A screened interlayer exciton in a magnetic field

For layers 0.25 apart with screening length r₀ = 1, the attraction is modelled as v = ∫₀^∞ e^(−t) dt/√(r² + 0.0625 + t²). In excitonic units the relative motion in the continuum plane has H = −½∇² + V, with V = −v + 0.00125r² for equal masses and zero pseudomomentum in a field B = 0.1. Enclose E, the second level with angular momentum m = 1.

Bounds are rounded outwards (lower ones down, upper ones up), and coefficients so as to lower each tangent and raise the parabola. Gaps and percentages come from the printed numbers.

On radial functions, with measure r dr, H = −½(d²/dr² + (1/r)d/dr) + 0.5/r² + V. Near 0, v ≈ 1.712, and far out v ≈ 1/r − (33/32)/r³. Since V ≥ −1/r, the Coulomb level with one node, n = 5/2, gives E ≥ −1²/(2·2.5²) = −2/25. V is convex in 1/r, so it lies above its tangent at r = 5, 0.0828 − 1.226/r. Hence E ≥ 0.0828 − 1.226²/(2·2.5²) ≥ −0.0375. V is concave in r², so it lies below the parabola −0.1876 + 0.002259r² that touches at r = 7.8. Its frequency is ω = √0.004518, so E ≤ −0.1876 + 4ω ≤ 0.0813.

Some values, each from the unrounded v:
r | r·v | V | tangent | parabola
0.2 | 0.303 | −1.51 | −6.05 | −0.188
0.7 | 0.648 | −0.924 | −1.67 | −0.186
2 | 0.875 | −0.433 | −0.530 | −0.179
3 | 0.928 | −0.298 | −0.326 | −0.167
5 | 0.967 | −0.162 | −0.162 | −0.131
7 | 0.982 | −0.0790 | −0.0923 | −0.0769
10 | 0.990 | 0.0260 | −0.0398 | 0.0383
20 | 0.997 | 0.450 | 0.0215 | 0.716
30 | 0.999 | 1.09 | 0.0419 | 1.85

Temple's E ≥ ⟨H⟩ − variance/(ρ − ⟨H⟩) needs a floor ρ under all but two levels of m = 1. The tangent at r = 7, with n = 7/2, gives 0.179 − 1.807²/(2·3.5²) ≥ 0.0457. Counting nodes in a staircase below V gives ρ = 0.14.

Lehmann's and Ritz's bounds from r (1 + αr)exp(−αr), with a geometric sequence of α chosen afresh in each row. The moments (uncertified) are Ritz's, and the variance is that of the mixture with the highest Temple bound. Gaps are relative to the last ⟨v⟩.
functions | first α | ratio | ⟨r⟩ | ⟨v⟩ | variance | lower | upper | gap/⟨v⟩ | seconds, given the α
2 | 0.54 | 1.3 | 7.14 | 0.192 | 0.0011 | 0.0145 | 0.0236 | 0.046 | 0.02
3 | 0.39 | 1.3 | 6.76 | 0.200 | 5.7e-4 | 0.0167 | 0.0204 | 0.019 | 0.02
4 | 0.7 | 1.2 | 6.71 | 0.198 | 1.6e-4 | 0.0181 | 0.0194 | 0.0066 | 0.03
6 | 0.4 | 1.2 | 6.68 | 0.198 | 1.0e-4 | 0.01877 | 0.01896 | 9.6e-4 | 0.03
9 | 0.5 | 1.2 | 6.66 | 0.198 | 4.6e-6 | 0.018868 | 0.018888 | 1.0e-4 | 0.05
13 | 0.4 | 1.2 | 6.66 | 0.198 | 2.4e-7 | 0.0188837 | 0.0188852 | 7.6e-6 | 0.06
18 | 0.2 | 1.2 | 6.66 | 0.198 | 3.0e-8 | 0.01888469 | 0.01888493 | 1.2e-6 | 0.08

So 0.01888469 ≤ E ≤ 0.01888493. Half of the variance comes from r < 13 with two functions, and from r < 13 with 18. Relative to ⟨v⟩, the earlier lower bounds fall short of the best upper one by 50% (Coulomb) and 28% (tangent).

Varying B:
B | tangent | parabola | lower | upper
0.035 | −0.0706 | −0.0054 | −0.05282 | −0.05280
0.07 | −0.0551 | 0.0386 | −0.01791 | −0.01790
0.1 | −0.0375 | 0.0813 | 0.01888 | 0.01889
0.14 | −0.01 | 0.142 | 0.07343 | 0.07345
0.28 | 0.105 | 0.3716 | 0.28881 | 0.28884